Cluster expansion of a lattice gas on the square lattice: how to share the energy among clusters

The infinite square lattice consists of the integer points (x, y), with metric R² = x² + y². Each site has an occupation n = 0 or 1, and H = Σ V nᵢnⱼ + Σ W nᵢnⱼnₖ + Σ Y nᵢnⱼnₖnₗ − Σ μ nᵢ, counting each pair once, with couplings labelled by symmetry class. W acts on every image of the right triangle (0,0), (1,0), (0,1) (4 per site). Y acts on every image of the square (0,0), (1,0), (0,1), (1,1) (1 per site).

class | R² | example | pairs per site
1 | 1 | (0,0) to (1,0) | 2
2 | 2 | (0,0) to (1,1) | 2

Bound the ground-state energy per site, E₀, for (V₁, V₂, W, Y, μ) = (3, 1, −1, −1, 1), (4, 2, 1, 1, 27) and (3, 1, 1, −1, 11).

With spatial averages θ = ⟨n⟩, P = ⟨nᵢnⱼ⟩, T = ⟨nᵢnⱼnₖ⟩ and U = ⟨nᵢnⱼnₖnₗ⟩, the energy per site is E = 2V₁P₁ + 2V₂P₂ + 4WT + YU − μθ. If a cluster's energy ε averages to E over its symmetry images, then E₀ ≥ min ε. Equal shares divide each coefficient by the number of such terms in the cluster. Optimized shares, from a linear program, move weight between terms that are congruent under the lattice's symmetries. Consistent marginals also allow differences of congruent products that are not in H, which average to zero too. Every bound is checked exactly on all states. The clusters need not be nested, and a site's letter also stands for its value.

sites | cluster | terms in θ, P₁, P₂, T, U | states up to symmetry
4 | a (0,0), b (1,0), c (0,1), d (1,1) | 4, 4, 2, 4, 1 | 6
6 | a (0,0), b (1,0), c (2,0), d (0,1), e (1,1), f (2,1) | 6, 7, 4, 8, 2 | 24
9 | a (0,0), b (1,0), c (2,0), d (0,1), e (1,1), f (2,1), g (0,2), k (1,2), l (2,2) | 9, 12, 8, 16, 4 | 102
10 | a (−1,0), b (0,0), c (1,0), d (2,0), e (3,0), f (−1,1), g (0,1), k (1,1), l (2,1), m (3,1) | 10, 13, 8, 16, 4 | 288
12 | a (0,−1), b (1,−1), c (−1,0), d (0,0), e (1,0), f (2,0), g (−1,1), k (0,1), l (1,1), m (2,1), o (0,2), p (1,2) | 12, 16, 14, 24, 5 | 570

The 4-site cluster can be checked by hand. The table below lists its states up to symmetry, with their sums of the terms in θ, P₁, P₂, T, U, and their energies.
For (3, 1, −1, −1, 1), equal shares for (θ, P₁, P₂, T, U) are (−1/4, 3/2, 1, −1, −1), which gives ε₁ ≥ −1/4.
For (4, 2, 1, 1, 27), equal shares are (−27/4, 2, 2, 1, 1), which gives ε₂ ≥ −53/4.
For (3, 1, 1, −1, 11), equal shares are (−11/4, 3/2, 1, 1, −1), which gives ε₃ ≥ −9/2.

abcd | sums of its terms | 4ε₁ | 4ε₂ | 4ε₃
0000 | 0, 0, 0, 0, 0 | 0 | 0 | 0
0001 | 1, 0, 0, 0, 0 | −1 | −27 | −11
0011 | 2, 1, 0, 0, 0 | 4 | −46 | −16
0110 | 2, 0, 1, 0, 0 | 2 | −46 | −18
0111 | 3, 2, 1, 1, 0 | 9 | −53 | −13
1111 | 4, 4, 2, 4, 1 | 8 | −40 | 0

For (3, 1, −1, −1, 1), take particles only at (0,0), with periods (2,0), (0,2) (4-site 2×2 cell). Its moments (θ, P₁, P₂, T, U) are (1/4, 0, 0, 0, 0), so E₀ ≤ −1/4. The table gives a lowest state of each cluster under equal shares, and its lower bounds. Gaps, in brackets, are relative to the ordering energy (a uniformly random configuration’s energy minus this one’s), 15/16 + 1/4 = 19/16. Consistent marginals gain nothing over optimized shares on these clusters. An entry “same” repeats the bound to its left.

sites | lowest state | equal | optimized
4 | 0001 | −1/4 | same
6 | 000101 | −1/3 (7.0%) | −1/4
9 | 101000101 | −4/9 (16%) | −1/4
10 | 0000010101 | −3/10 (4.2%) | −1/4
12 | 011000000110 | −1/3 (7.0%) | −1/4

So E₀ = −1/4. On 6 sites equal shares pick 000101, which, averaged over the cluster's symmetries, gives ⟨b⟩ = 0 but ⟨a⟩ = 1/2, although these are congruent.

For (4, 2, 1, 1, 27), take vacancies only at (0,0), with periods (2,0), (0,2) (4-site 2×2 cell). Its moments are (3/4, 1/2, 1/2, 1/4, 0), so E₀ ≤ −53/4. Gaps, in brackets, are relative to the ordering energy, −159/16 + 53/4 = 53/16. Consistent marginals gain nothing over optimized shares on these clusters.

sites | lowest state | equal | optimized
4 | 0111 | −53/4 | same
6 | 101101 | −110/7 (74%) | −53/4
9 | 111101111 | −47/3 (73%) | −53/4
10 | 1010110101 | −933/65 (33%) | −53/4
12 | 111001101111 | −421/28 (54%) | −53/4

So E₀ = −53/4. On 6 sites equal shares pick 101101, which gives ⟨ad⟩ = 1 but ⟨ab⟩ = 0.

For (3, 1, 1, −1, 11), take particles only where x + y ≡ 0 mod 2 (2-site √2×√2 cell). Its moments are (1/2, 0, 1/2, 0, 0), so E₀ ≤ −9/2. Gaps, in brackets, are relative to the ordering energy, −49/16 + 9/2 = 23/16. Consistent marginals gain nothing over optimized shares on these clusters.

sites | lowest state | equal | optimized
4 | 0110 | −9/2 | same
6 | 101101 | −118/21 (78%) | −9/2
9 | 101101101 | −16/3 (58%) | −9/2
10 | 1010110101 | −339/65 (50%) | −9/2
12 | 111001100111 | −221/42 (53%) | −9/2

So E₀ = −9/2.

The linear programs for the two largest clusters took 0.1 s on 10 sites and 0.3 s on 12 sites.